12 repelling beads joined by 14 springs

Classical beads a to l move in a plane. Each of the springs ab, bc, cd, cg, cj, de, dg, dj, ef, gh, gj, hi, jk, kl has the energy r²/2, and each of the 66 pairs of beads adds −ln r, r being their distance. Springs can cross. Enclose the lowest energy E₀.

Bounds are rounded outwards (lower ones down, upper ones up), the best c down, and energies in other dimensions up. Unless stated otherwise, gaps come from the printed bounds, and shares of the gap are rounded so that they add up.

For any w > 0, −ln r ≥ m(w) − wr²/2 with m = (1 + ln w)/2, and equality at w = 1/r². Giving each pair a weight w leaves Σ m(w) plus a quadratic form in the positions, with the matrix Ω = L − L(w), where L is the springs' graph Laplacian and L(w) that of the weights. So Ω ⪰ 0 proves E₀ ≥ Σ m(w).

Equal weights. The degrees are 1, 2, 4, 4, 2, 1, 4, 2, 1, 4, 2, 1, and det(λ − L) = λ(λ − 1)(λ − 3)(λ³ − 8λ² + 15λ − 4)³. Its lowest nonzero root, 0.3187, must cover the eigenvalue 12w of L(w), so w = 0.02655 (rounded down) and E₀ ≥ −86.75.

Paths. There are 14, 16, 18, 12, 6 pairs at graph distances D = 1, 2, 3, 4, 5. Try w = c/D². By Cauchy–Schwarz a pair's r² is at most D times the sum of r² along a shortest path, so it loads each spring there by c/D, shared equally among such paths. The loads, divided by c, are
bc de gh jk: 1 + 4/2 + 6/3 + 6/4 + 3/5 = 7.1
ab ef hi kl: 1 + 1/2 + 3/3 + 3/4 + 3/5 = 3.85
cd cg cj dg dj gj: 1 + 2/2 + 3/3 + 2/4 + 1/5 = 3.7
Loads up to 1 keep Ω ⪰ 0, so c ≈ 0.1408. The unrounded c gives m ≈ −0.4800, −1.1732, −1.5787, −1.8663, −2.0895 and E₀ ≥ −88.85. Testing Ω directly allows c = 0.2168, for −74.61.

Free weights. E is convex in the Gram matrix of the beads, so its minimum in 11 dimensions is easy to find, and its unrounded distances give the best w, here rounded down.
pairs | D | r | w | m | r in 2D
ab ef hi kl | 1 | 1.820 | 0.302 | −0.0987 | 1.83
bc de gh jk | 1 | 2.914 | 0.117 | −0.5728 | 2.92
cd cg cj dg dj gj | 1 | 1.770 | 0.319 | −0.0713 | 1.52–2.15
ac df gi jl | 2 | 4.733 | 0.0446 | −1.0550 | 4.75
bd bg bj ce ch ck dh dk eg ej gk hj | 2 | 4.477 | 0.0498 | −0.9999 | 4.14–5.07
ad ag aj cf ci cl di dl fg fj gl ij | 3 | 6.262 | 0.0254 | −1.3365 | 5.92–6.90
be bh bk eh ek hk | 3 | 6.528 | 0.0234 | −1.3775 | 5.65–7.99
ae ah ak bf bi bl ei el fh fk hl ik | 4 | 8.082 | 0.0153 | −1.5900 | 7.06–9.82
af ai al fi fl il | 5 | 9.499 | 0.011 | −1.7549 | 8.24–11.65
Ω has the diagonal 0.498, 1.316, 2.656, 2.656, 1.316, 0.498, 2.656, 1.316, 0.498, 2.656, 1.316, 0.498, and exact elimination finds only the positive pivots 0.498, 0.338, 0.659, 2.29, 1.00, 0.002, 1.76, 0.979, 0.002, 0.185, 0.02. So E₀ ≥ −73.25. Weights of 14 digits (0.01 s) give −73.16, and with the best of 150 descents in 2D,
−73.16 ≤ E₀ ≤ −72.16.

Relative to the spring energy, which the virial theorem fixes at 33, the gap is 44% with equal weights, 51% with paths, 7.4% with the best c and 3.0% with free weights. The relaxed optimum spans 3 dimensions (numerically), with Σx² = 68.0, 68.0, 68.0 along its principal axes. The trial has Σx² = 102, 102. Of the gap, from unrounded values, 0.1% is the quadratic form Ω, and the tangents lose 99.9%, led by the rows of ae (30.8%), cd (17.1%) and af (17.0%). The best energies found in 1D (−51.57) and in 3D (−73.15) obey the same bound.